Exact dimer ground states of a spin-½ chain with two dimers per cell

Each cell n ∈ ℤ has spins aₙ, bₙ, cₙ and dₙ of length ½ (ħ = 1), in that order. With Tₙ = aₙ + bₙ and Uₙ = cₙ + dₙ,

H = D + λV, D = Σₙ [0.5 Tₙ² + 0.5 Uₙ²], V = Σₙ [dₙ·Tₙ₊₁ + dₙ·Tₙ + aₙ₊₁·Tₙ].

Singlets on these dimers have energy 0. Bracket the range −λ₋ ≤ λ ≤ λ₊ in which no state is lower.

Bounds are rounded outwards (lower ones down, upper ones up). Percentages come from the printed bounds.

If C is a spin, or a sum of spins, outside a dimer of total spin T, and has length at most ℓ, then −r T²/2 ≤ C·T ≤ ℓ T²/2, with r = 1 for ℓ = ½ and ℓ + 1 otherwise, the triplet being the worst case. H ≥ 0 as long as each dimer's term in D pays for its terms in λV.

For λ > 0, the terms of V, grouped by dimer, obey (dₙ₋₁ + dₙ + aₙ₊₁)·Tₙ ≥ −(5/2) Tₙ²/2, so λ₊ ≥ 2/5. H is also the sum of the translates of

0.375 T₁² + 0.125 T₂² + 0.5 U₁² + λ[d₁·T₂ + d₁·T₁ + a₂·T₁],

which on a₁…b₂ first turns negative at |λ| = 0.9532 for total spin 0, 0.6613 for 1 and 1.5352 for 2 (and no sooner for any other), so λ₊ ≥ 0.661.

Any state with ⟨λV⟩ < 0 wins once |λ| > ⟨D⟩/|⟨V⟩|. Trial states that gained little or nothing are left out. As a product state that repeats every cell, couple b₁ with a₂ to a singlet, so that ⟨b₁·a₂⟩ = −3/4; likewise c₁ with d₁. Per cell this has ⟨D⟩ = 3/4 and ⟨V⟩ = −3/4, so λ₊ ≤ 1. The best state of a finite run, with singlets elsewhere, gives λ₊ ≤ 0.8202 on c₁…b₃ (total spin 1), 0.7975 on c₁…d₃ (1) and 0.7677 on c₁…b₄ (1). Matrix-product states of bond dimension χ give λ₊ ≤ 0.66936/0.87585 ≤ 0.7643 (χ = 8), 0.65166/0.87438 ≤ 0.7453 (χ = 16) and 0.65564/0.88124 ≤ 0.744 (χ = 32). The shares printed above for a₁…b₂ are rounded, so its optimized bound below is higher. Sharing each term among its copies in a cluster, equally or optimally, gives these lower bounds on λ₊:

best cluster tried of each length | equal shares | optimized | short of 0.744 by | time
a₁…b₂ | 0.576 | 0.663 | 11% | 0.03 s
a₁…c₂ | 0.576 | 0.663 | 11% | 0.02 s
a₁…d₂ | 0.585 | 0.663 | 11% | 0.05 s
a₁…a₃ | 0.479 | 0.684 | 8.1% | 0.07 s
a₁…b₃ | 0.611 | 0.708 | 4.8% | 0.2 s
a₁…c₃ | 0.611 | 0.708 | 4.8% | 0.6 s
a₁…d₃ | 0.586 | 0.708 | 4.8% | 3 s

So 0.708 ≤ λ₊ ≤ 0.744. The lower bound comes from the row a₁…b₃, and the upper from the state with χ = 32, by separate certificates that are not printed.

For λ < 0, the terms of −V, grouped by dimer, obey −(dₙ₋₁ + dₙ + aₙ₊₁)·Tₙ ≥ −(3/2) Tₙ²/2, so λ₋ ≥ 2/3. H is also the sum of the translates of

0.375 T₁² + 0.125 T₂² + 0.5 U₁² + λ[d₁·T₂ + d₁·T₁ + a₂·T₁],

which on a₁…b₂ first turns negative at |λ| = 0.9254 for total spin 1, 0.8685 for 2 and 1.3333 for 3 (and no sooner for any other), so λ₋ ≥ 0.868.

As a product state that repeats every cell, point a₁, b₁, d₁ up and c₁ down. Per cell this has ⟨D⟩ = 3/2 and ⟨V⟩ = 3/2, so λ₋ ≤ 1. Matrix-product states give λ₋ ≤ 1.2642/1.4220 ≤ 0.8891 (χ = 4) and 1.2205/1.3823 ≤ 0.883 (χ = 8). Clusters give these lower bounds on λ₋:

best cluster tried of each length | equal shares | optimized | short of 0.883 by | time
a₁…b₂ | 0.831 | 0.868 | 1.7% | 0.03 s
a₁…c₂ | 0.831 | 0.868 | 1.7% | 0.03 s
a₁…d₂ | 0.852 | 0.869 | 1.6% | 0.04 s
a₁…a₃ | 0.736 | 0.8744 | 0.97% | 0.07 s
a₁…b₃ | 0.806 | 0.8763 | 0.76% | 0.2 s
a₁…c₃ | 0.806 | 0.8763 | 0.76% | 0.5 s
a₁…d₃ | 0.829 | 0.8768 | 0.70% | 4 s

So 0.8768 ≤ λ₋ ≤ 0.883. The lower bound comes from the row a₁…d₃, and the upper from the state with χ = 8, by separate certificates that are not printed.